Where Temple's bound loses for ¹Σg⁺, ³Σu⁺ and ¹Σu⁺ in He₃H₂⁶⁺ (line, R = 1.5 bohr)

Two electrons move in the continuum around fixed nuclei: H(1), He(1), He(2), He(3) and H(2) lie on a line in that order, with spacing R, where R = 1.5. In atomic units Ĥ = h₁ + h₂ + 1/r₁₂, with h = −∇²/2 − 1/r_H(1) − 2/r_He(1) − 2/r_He(2) − 2/r_He(3) − 1/r_H(2). Energies omit the nuclear repulsion, 2·2/1.5 + 2·4/1.5 + 2·2/3 + 4/3 + 2·2/4.5 + 1/6 ≈ 11.722. The point group is D∞h, of whose rotations about the z axis only multiples of 45° are used to sort the states. In each of the sectors ¹Σg⁺ (totally symmetric), ³Σu⁺ (transforming like z) and ¹Σu⁺, the levels are E₀ ≤ E₁ ≤ …, with each multiplet counted once. How is a trial function's residual spread over kinetic energy, and what does weighting it gain?

Bounds are rounded outwards (lower ones and ρ down, upper ones up), and gaps and percentages come from the printed numbers. Gaps, w and w·m are rounded up, and shares of ‖r‖² down.

Certified lower bounds on the levels of h include −5.498 (1σg), −4.861 (1σu), −4.348 (2σg) and −2.896 (2σu). Their sums bound the levels of Ĥ, as the repulsion is positive. Bazley's projection, 1/r₁₂ ≥ (Q r₁₂ Q)⁻¹ with Q spanned by the pairs of 29 orbitals, restores part of it:

sector | some low configurations without repulsion | Bazley's E₀ ≥ | Bazley's E₁ ≥
¹Σg⁺ | (1σg)² −10.996, 1σg 2σg −9.846, (1σu)² −9.722 | −10.155 | −9.212
³Σu⁺ | 1σg 1σu −10.359, 1σu 2σg −9.209, 1σg 2σu −8.394 | −9.853 | −8.753
¹Σu⁺ | 1σg 1σu −10.359, 1σu 2σg −9.209, 1σg 2σu −8.394 | −9.569 | −8.270

For a normalized ψ of K symmetrized correlated Gaussians, λ = ⟨Ĥ⟩ is an upper bound and r = (Ĥ − λ)ψ is the residual. If λ < ρ ≤ E₁, then (Ĥ − E₀)(Ĥ − ρ) ≥ 0, which gives Temple's E₀ ≥ λ − ‖r‖²/(ρ − λ). Even with half its kinetic energy, h is certified to stay above −8.7. So with T the electrons' kinetic energy and any s > 0, Ĥ + c ≥ (T + s)/2 for c = 17.4 + s/2. Dividing the product by Ĥ + c discounts the residual's short wavelengths, and gives the weighted bound E₀ ≥ λ − μ(ρ + c)/(ρ − λ) for a certified μ ≥ 2⟨r|(T + s)⁻¹|r⟩. Both norms are rounded up far enough to cover the rounding of λ.

Both norms come from m(t) = ⟨r|exp(−tT)|r⟩, in which kinetic energies above about 1/t are damped: ‖r‖² = m(0), and μ must be at least 2∫exp(−st)m(t)dt over t > 0. That integrand is convex, so trapezoids overestimate it, and any μ ≥ Σ w·m will do. The weight w is exp(−st) times the lengths of the intervals beside t, with 2/s for the unbounded one. Each sector's first table has m for several bases, and that sum for the largest, all rounded up. Its second compares some smaller bases' gaps with their error, estimated by the height δ of their λ above the best one.

¹Σg⁺ has ρ = −9.212, s = 5 and c = 19.9:

t | m, K = 16 | m, K = 64 | m, K = 256 | w | w·m
0 | 3.76 | 0.923 | 0.113 | 5.00×10⁻⁶ | 5.65×10⁻⁷
5×10⁻⁶ | not computed | not computed | 0.00727 | 2.00×10⁻⁵ | 1.46×10⁻⁷
2×10⁻⁵ | not computed | not computed | 0.00298 | 9.50×10⁻⁵ | 2.84×10⁻⁷
0.0001 | not computed | 0.118 | 0.000885 | 0.000480 | 4.25×10⁻⁷
0.0005 | 1.30 | 0.0355 | 0.000248 | 0.00190 | 4.72×10⁻⁷
0.002 | 0.532 | 0.0130 | 8.93×10⁻⁵ | 0.00941 | 8.41×10⁻⁷
0.01 | 0.170 | 0.00352 | 2.45×10⁻⁵ | 0.0457 | 1.12×10⁻⁶
0.05 | 0.0336 | 0.000668 | 4.37×10⁻⁶ | 0.148 | 6.47×10⁻⁷
0.2 | 0.00462 | 8.72×10⁻⁵ | 4.64×10⁻⁷ | 0.203 | 9.42×10⁻⁸

The sum is at most 4.60×10⁻⁶. With μ = 4.60×10⁻⁶ and λ = −10.1109778 the gap is 4.60×10⁻⁶·10.688/0.8989778 ≤ 0.0000547, against Temple's 0.113/0.8989778 ≤ 0.126. So E₀ ∈ [−10.1110325, −10.1109778].

K | λ | δ | ‖r‖² | μ | Temple gap/δ | weighted gap/δ
4 | −9.966 | 0.145 | 8.47 | 0.226 | 77 | 22
8 | −10.062 | 0.0490 | 5.56 | 0.0833 | 133 | 21
16 | −10.099 | 0.0120 | 3.76 | 0.0231 | 353 | 23
32 | −10.1090 | 0.00198 | 1.89 | 0.00424 | 1064 | 26
64 | −10.11074 | 0.000238 | 0.923 | 0.000618 | 4315 | 31

³Σu⁺ has ρ = −8.753, s = 5 and c = 19.9:

t | m, K = 16 | m, K = 64 | m, K = 256 | w | w·m
0 | 2.76 | 0.767 | 0.104 | 1.00×10⁻⁶ | 1.04×10⁻⁷
1×10⁻⁶ | not computed | not computed | 0.0140 | 5.00×10⁻⁶ | 7.00×10⁻⁸
5×10⁻⁶ | not computed | not computed | 0.00405 | 1.90×10⁻⁵ | 7.70×10⁻⁸
2×10⁻⁵ | not computed | 0.202 | 0.00170 | 9.50×10⁻⁵ | 1.62×10⁻⁷
0.0001 | not computed | 0.0568 | 0.000561 | 0.000480 | 2.70×10⁻⁷
0.0005 | 0.599 | 0.0210 | 0.000171 | 0.00190 | 3.25×10⁻⁷
0.002 | 0.247 | 0.00748 | 6.05×10⁻⁵ | 0.00941 | 5.70×10⁻⁷
0.01 | 0.0863 | 0.00199 | 1.67×10⁻⁵ | 0.0457 | 7.64×10⁻⁷
0.05 | 0.0229 | 0.000405 | 3.02×10⁻⁶ | 0.148 | 4.47×10⁻⁷
0.2 | 0.00387 | 4.98×10⁻⁵ | 3.84×10⁻⁷ | 0.203 | 7.80×10⁻⁸

The sum is at most 2.87×10⁻⁶. With μ = 2.87×10⁻⁶ and λ = −9.8428981 the gap is 2.87×10⁻⁶·11.147/1.0898981 ≤ 0.0000294, against Temple's 0.104/1.0898981 ≤ 0.0955. So E₀ ∈ [−9.8429275, −9.8428981].

K | λ | δ | ‖r‖² | μ | Temple gap/δ | weighted gap/δ
2 | −9.513 | 0.330 | 9.23 | 0.375 | 37 | 17
4 | −9.720 | 0.123 | 8.33 | 0.194 | 70 | 18
8 | −9.810 | 0.0329 | 5.90 | 0.0601 | 170 | 19
32 | −9.8416 | 0.00130 | 1.68 | 0.00280 | 1187 | 22
64 | −9.84275 | 0.000148 | 0.767 | 0.000335 | 4756 | 23

¹Σu⁺ has ρ = −8.27, s = 5 and c = 19.9:

t | m, K = 16 | m, K = 64 | m, K = 256 | w | w·m
0 | 4.10 | 0.920 | 0.126 | 5.00×10⁻⁶ | 6.30×10⁻⁷
5×10⁻⁶ | not computed | not computed | 0.00767 | 2.00×10⁻⁵ | 1.54×10⁻⁷
2×10⁻⁵ | not computed | 0.319 | 0.00313 | 9.50×10⁻⁵ | 2.98×10⁻⁷
0.0001 | not computed | 0.111 | 0.000967 | 0.000480 | 4.65×10⁻⁷
0.0005 | 1.34 | 0.0348 | 0.000304 | 0.00190 | 5.78×10⁻⁷
0.002 | 0.472 | 0.0123 | 0.000107 | 0.00941 | 1.01×10⁻⁶
0.01 | 0.134 | 0.00333 | 2.66×10⁻⁵ | 0.0457 | 1.22×10⁻⁶
0.05 | 0.0306 | 0.000702 | 4.29×10⁻⁶ | 0.148 | 6.35×10⁻⁷
0.2 | 0.00388 | 7.84×10⁻⁵ | 4.27×10⁻⁷ | 0.203 | 8.67×10⁻⁸

The sum is at most 5.08×10⁻⁶. With μ = 5.08×10⁻⁶ and λ = −9.5269349 the gap is 5.08×10⁻⁶·11.63/1.2569349 ≤ 0.0000471, against Temple's 0.126/1.2569349 ≤ 0.101. So E₀ ∈ [−9.5269820, −9.5269349].

K | λ | δ | ‖r‖² | μ | Temple gap/δ | weighted gap/δ
4 | −9.413 | 0.114 | 9.14 | 0.195 | 70 | 17
8 | −9.489 | 0.0379 | 5.72 | 0.0598 | 124 | 15
16 | −9.516 | 0.0109 | 4.10 | 0.0206 | 302 | 18
32 | −9.5252 | 0.00173 | 1.78 | 0.00377 | 820 | 20
64 | −9.52670 | 0.000235 | 0.920 | 0.000556 | 3115 | 22

At most 2.72 m(t) of ‖r‖² can lie at kinetic energies T < 1/t, so the rest lies higher. That share is shown for the largest basis, using a lower bound on its ‖r‖². The table also gives the factors by which the error and the two norms fall as K grows, and the enclosure's width relative to the ionization energy (the ion's ground energy, from a separate trial function, less this level's upper bound: −5.495 + 10.110 = 4.615 for ¹Σg⁺, −5.495 + 9.842 = 4.347 for ³Σu⁺, −5.495 + 9.526 = 4.031 for ¹Σu⁺).

sector | share of ‖r‖² | K | δ falls by | μ by | ‖r‖² by | width | seconds for the largest basis
¹Σg⁺ | 1 − 2.72·0.00727/0.112 ≥ 82% at T > 200000 | 16 → 64 | 50 | 37 | 4.1 | 0.0012% | 50
³Σu⁺ | 1 − 2.72·0.00405/0.103 ≥ 89% at T > 200000 | 8 → 64 | 222 | 179 | 7.7 | 0.00068% | 57
¹Σu⁺ | 1 − 2.72·0.00767/0.125 ≥ 83% at T > 200000 | 16 → 64 | 46 | 37 | 4.5 | 0.0012% | 58